Seven neutrons in the 0i13/2 shell with a schematic force: bounds on the lowest I = 9/2 level

Seven neutrons occupy one j = 13/2 orbit, a finite basis of 14 states. In MeV,
H = −2 n₀ + 2 n₂ − 3 n₄ + 3 n₈ − 2 n₁₀ − 2 n₁₂,
where n_J counts the pairs of angular momentum J = 0, 2, …, 12. Bound E, the lowest of the ten levels with total spin I = 9/2.

Bounds are rounded outwards (lower ones down, upper ones up), and the certificate's collected terms down. Gaps and percentages come from the printed numbers.

⟨H⟩ depends only on the mean n_J ≥ 0, so minimizing it under any conditions that every state obeys bounds E from below. There are 7·6/2 = 21 pairs, so E ≥ 21·(−3) = −63. Written as a sum over pairs, I² fixes X = 6 n₂ + 20 n₄ + 42 n₆ + 72 n₈ + 110 n₁₀ + 156 n₁₂ at I(I + 1) + 7·5·j(j + 1) = 99/4 + 6825/4 = 1731. These sum rules give −53.37, at n₄ ≈ 11.3603 and n₁₂ ≈ 9.6397.

The square of the rank-k multipole operator (k = 2, …, 13) can't be negative. Recoupled into pairs, it is G_k = 7 + 2 Σ R_k(J) n_J ≥ 0, with R_k(J) = −14{13/2 13/2 J; 13/2 13/2 k} (a 6j symbol). With v particles unpaired (the seniority), the quasi-spin Casimir gives n₀ = (7 − v)(9 − v)/28. The levels divide into 2 with v = 3, 5 with v = 5 and 3 with v = 7, so n₀ ≤ 6/7.

Of these 13 inequalities the minimum violates five. Each step imposes the violated one that raises the bound most. Only the closest runners-up are named, and bounds come from the unrounded minima.
1. G₉ = 7 − (193154 n₀ − 96577 n₂ + 74727 n₄ − 68471 n₆ + 59179 n₈ + 38051 n₁₀ + 2171 n₁₂)/96577 is −2.01 there. Imposing G₉ ≥ 0 gives E ≥ −49.18, at n₄ ≈ 10.12, n₆ ≈ 1.47 and n₁₂ ≈ 9.40. In its place, G₆ (which was −6.2) would give −50.80, G₃ (which was −0.84) would give −50.99 and G₄ (which was −8.8) would give −51.27.
2. G₆ = 7 + (41990 n₀ − 969 n₂ − 15865 n₄ + 13521 n₆ − 3489 n₈ − 2425 n₁₀ − 10153 n₁₂)/20995 is −4.25 there. Imposing G₆ ≥ 0 gives E ≥ −45.40, at n₀ ≈ 1.09, n₄ ≈ 8.13, n₆ ≈ 2.37 and n₁₂ ≈ 9.42. In its place, G₄ (which was −9.0) would give −45.47 and G₁₂ (which was −3.5) would give −45.55.
3. G₄ = 7 + (7956 n₀ + 3519 n₂ − 2263 n₄ − 3006 n₆ + 1494 n₈ + 2349 n₁₀ − 3861 n₁₂)/3978 is −6.38 there. Imposing G₄ ≥ 0 gives E ≥ −44.98, at n₀ ≈ 0.197, n₄ ≈ 7.29, n₆ ≈ 2.16, n₁₀ ≈ 6.02 and n₁₂ ≈ 5.33. In its place, G₃ (which was −0.64) would give −45.27.
4. G₁₂ = 7 + (32300 n₀ + 1615 n₂ − 15675 n₄ − 7810 n₆ − 1310 n₈ − 75 n₁₀ − n₁₂)/16150 is −0.75 there. Imposing G₁₂ ≥ 0 gives E ≥ −44.31, at n₀ ≈ 0.4671, n₄ ≈ 6.983, n₆ ≈ 2.337, n₁₀ ≈ 5.565 and n₁₂ ≈ 5.648.
Now all 13 hold, and G₆ is no longer tight. For a certificate, subtract the conditions with rounded multipliers, collect terms, and give all 21 pairs the lowest coefficient:
H ≥ H − 1.886 G₉ − 0.1904 G₄ − 0.8909 G₁₂ + 0.008862 (X − 1731)
≥ −36.1113 − 0.3906 n₀ − 0.0904 n₂ − 0.3905 n₄ − 0.3903 n₆ + 4.7944 n₈ − 0.3904 n₁₀ − 0.3903 n₁₂
≥ −36.1113 − 21·0.3906 ≥ −44.32. The unrounded certificate, which isn't printed, proves the stronger −44.31.
Leaving out one group at a time, the linear program falls to −49.55 without the odd-rank G_k and to −49.18 without the even-rank G_k, and can spare seniority.

Trial states in this sector bound E from above. One of greatest G₂, with n_J ≈ 0.29, 2.81, 2.34, 3.14, 2.93, 3.42, 6.08, gives E ≤ −12.18. The best I = 9/2 vector in 146 determinants (80 ms), with n_J ≈ 0.25, 0.92, 3.92, 3.25, 2.72, 5.11, 4.82, gives E ≤ −22.13. The best vector's excess of 22.19 MeV over −44.32 comes from the certificate's terms (multiplier times value in the unrounded state), led by 5.185·2.72 for n₈ (64%), 1.886·2.89 for G₉ (25%), 0.8909·1.98 for G₁₂ (8%) and 0.1904·3.00 for G₄ (3%).

For O of the form a†a†a† (T1) or a†a†a (T2), the three-body terms of O†O + OO† ≥ 0 cancel, which leaves 34 matrix conditions on the n_J, of size ≤ 7. Step 4 violates 25, above all T2 at rank 5/2. That one implies 78 n₀ + 97 n₂ − 8 n₄ − 32 n₆ + 130 n₈ + 11 n₁₀ − 53 n₁₂ ≥ 0, where step 4 has −332, and this cut alone gives −41.50. With all 34, a minimum (uncertified) has n_J ≈ 0.26, 0.90, 4.89, 2.47, 1.86, 5.76, 4.85.
conditions | E ≥ | gap | time
sum rules | −53.37 | 377% | <1 ms
linear program | −44.31 | 268% | 2 ms
+ T1 | −30.36 | 99% | 20 ms
+ T2 | −29.05 | 84% | 60 ms
Gaps to the upper bound are shares of the 8.28 MeV of binding below −13.85, the mean energy of all states. So −29.05 ≤ E ≤ −22.13 MeV, with the lower bound from the T2 row, whose own certificate isn't printed.

Adding ⟨H⟩ ≤ −22.13 and extremizing each n_J encloses its mean in the true lowest state.
J | linear program | + T1, T2
0 | 0.00 to 0.86 | 0.00 to 0.86
2 | 0.00 to 3.26 | 0.34 to 2.18
4 | 1.65 to 7.20 | 2.92 to 4.90
6 | 0.00 to 6.90 | 2.08 to 4.62
8 | 0.00 to 4.28 | 1.75 to 3.30
10 | 0.41 to 11.59 | 2.84 to 8.64
12 | 1.08 to 8.12 | 2.60 to 6.37
An average state has n₄ = 27/13, so the lowest one has at least 1.4 times as many J = 4 pairs.